Two qubits with ZZ coupling, and one mode with transverse coupling

With Pauli matrices X, Y, Z and an untruncated oscillator a, in units of a's quantum,
H = 1.5Z₁ + 3Z₂ + Z₁Z₂ + a†a + (X₁ + X₂)(a + a†).
Bound the ground energy E from below, by sums of squares and by constraints on the ground state's moments.

Bounds are rounded outwards (lower ones down, upper ones up). Gaps and percentages come from the printed numbers, unless stated otherwise.

H is real and commutes with Z₁Z₂(−1)^(a†a). A Ritz state with up to 20 quanta gives E ≤ −5.2365280, which is S ≈ 1.74 below the uncoupled level at −3.500. Dropping the square A†A with A = X₁ + X₂ + a leaves −2 + 1.5Z₁ + 3Z₂ − 2X₁X₂ + Z₁Z₂, so E ≥ −5.9245, a gap of 0.40 S.

Any other squares A†A may be dropped too, if what remains acts on the qubits alone. Letting A combine a, a† and qubit operators of the same symmetry gives −5.3258, closing 87% of that gap. Further terms in A, the best pair first, with the runners-up in brackets:
X₁X₂a and X₁X₂a†: −5.2607, 96% closed (in their place, the pair with Z₁a would reach about −5.2854 and that with Z₁Z₂a −5.2931).
Z₂a and Z₂a†: −5.2530, 98% closed (in their place, the pair with iX₁Y₂a would reach about −5.2530 and that with Y₁Y₂a −5.2574).
Z₁Z₂a and Z₁Z₂a†: −5.2489, 98% closed (in their place, the pair with Y₁Y₂a would reach about −5.2519 and that with Z₁a −5.2520).

Pruned and rounded, such a certificate is H = R + Σ Qᵢⱼvᵢ†vⱼ, with Q positive semidefinite and given by its lower triangle:
v = (X₁, X₂, iY₂, X₁Z₂, iY₁Z₂, iZ₁Y₂, a, a†, X₁X₂a, X₁X₂a†),
Q = [1.129; 1.073, 1.129; −0.596, −0.624, 0.968; 0.624, 0.596, −0.714, 0.968; −0.098, −0.086, 0.022, −0.249, 0.127; −0.086, −0.098, 0.249, −0.022, −0.082, 0.127; 0.502, 0.42, −0.172, 0.025, 0.068, −0.092, 0.381; −0.002, 0.08, −0.172, −0.025, 0.068, −0.092, 0, 0.119; 0.42, 0.502, −0.025, 0.172, −0.092, 0.068, 0.105, 0, 0.381; 0.08, −0.002, 0.025, 0.172, −0.092, 0.068, 0, −0.105, 0, 0.119].
Expanding reproduces H's terms with oscillators, here up to adjoints:
X₁a: 0.502 − 0.002 + 0.502 − 0.002 = 1
X₂a: 0.42 + 0.08 + 0.42 + 0.08 = 1
a†a: 0.381 + 0.119 + 0.381 + 0.119 = 1
iY₂a: 0.172 − 0.172 + 0.172 − 0.172 = 0
X₁Z₂a: 0.025 − 0.025 + 0.025 − 0.025 = 0
iY₁Z₂a: −0.068 + 0.068 − 0.068 + 0.068 = 0
iZ₁Y₂a: 0.092 − 0.092 + 0.092 − 0.092 = 0
X₁X₂a†a: 2·0.105 − 2·0.105 = 0
What remains is R = −4.686 + 0.504(Z₁ + Z₂) − 0.344(X₁X₂ − Y₁Y₂) + 0.608Z₁Z₂, whose lowest eigenvalue gives E ≥ −5.299. This short version closes 91% of the first gap.

Allowing every A that is linear in the oscillator is the same as minimizing ⟨H⟩ over moments of degree 2 with all ⟨A†A⟩ ≥ 0, and gives −5.2473. An eigenstate also has ⟨[H, O]⟩ = 0, which that optimum violates. Of the most violated cases, these four gain most, with shares from unrounded bounds:
[H, X₁Z₂a] = −Z₂ − iX₁Y₂ + 2iY₁a − X₁Z₂a + 3iY₁Z₂a − 2i(X₁Y₂a² + X₁Y₂a†a) has the mean −0.15. Imposed alone, it closes 12% of what is left.
[H, Z₁X₂a] = −Z₁ − iY₁X₂ + 2iY₂a − Z₁X₂a + 6iZ₁Y₂a − 2i(Y₁X₂a² + Y₁X₂a†a) has the mean −0.16. Imposed alone, it closes 9.9% of what is left.
[H, X₂a] = −1 − X₁X₂ − X₂a + 6iY₂a + 2iZ₁Y₂a has the mean −0.063. Imposed alone, it closes 6.8% of what is left.
[H, X₁X₂a²] = −2(X₁a + X₂a) − 2X₁X₂a² + 6iX₁Y₂a² + 3iY₁X₂a² has the mean 0.31. Imposed alone, it closes 3.9% of what is left.
A ground state has ⟨O†[H, O]⟩ ≥ 0 as well, since O cannot lower its energy. One case limits the fourth moment:
O = a²: ⟨2(X₁a†²a + X₂a†²a) + 2a†²a²⟩ ≤ 0.

In the table O runs over the products whose commutator fits the degree, and ⟨Oᵢ†[H, Oⱼ]⟩ is a positive matrix.
constraints | moments | lower bound | gap/S | time
degree 2: squares | 27 | −5.2473 | 0.0062 | 10 ms
and [H, O] | 27 | −5.2402 | 0.0021 | 20 ms
and O†[H, O] | 27 | −5.2394 | 0.0017 | 40 ms
degree 4: squares alone | 65 | −5.2473 | 0.0062 | 40 ms
and O†[H, O] for O = a² | 65 | −5.2442 | 0.0044 | 30 ms
and [H, O] | 65 | −5.2384 | 0.0011 | 30 ms
and O†[H, O] | 65 | −5.2365291 | 6.3e-7 | 0.1 s
Squares of degree 4 alone gain nothing, as their quartic terms cannot cancel. The solver's residuals are bounded with the ground state's ‖aᵏψ‖ ≤ 2ᵏ, which follows from taking those powers for O. Maximizing ⟨H⟩ under the last row's constraints gives E ≤ −5.2334 with no trial state.

With ⟨H⟩ held below the Ritz bound, the sixth row encloses these moments of the equal mixture of ground states:
moment | first row's optimum (uncertified) | proved
⟨Z₁⟩ | −0.293 | [−0.28, −0.25]
⟨Z₂⟩ | −0.631 | [−0.632, −0.625]
⟨Z₁Z₂⟩ | 0.138 | [0.10, 0.12]
⟨X₁a⟩ | −1.641 | [−1.66, −1.63]
⟨X₂a⟩ | −1.345 | [−1.36, −1.33]
⟨a²⟩ | 2.985 | [2.96, 3.02]
⟨a†a⟩ | 2.919 | [2.87, 2.96]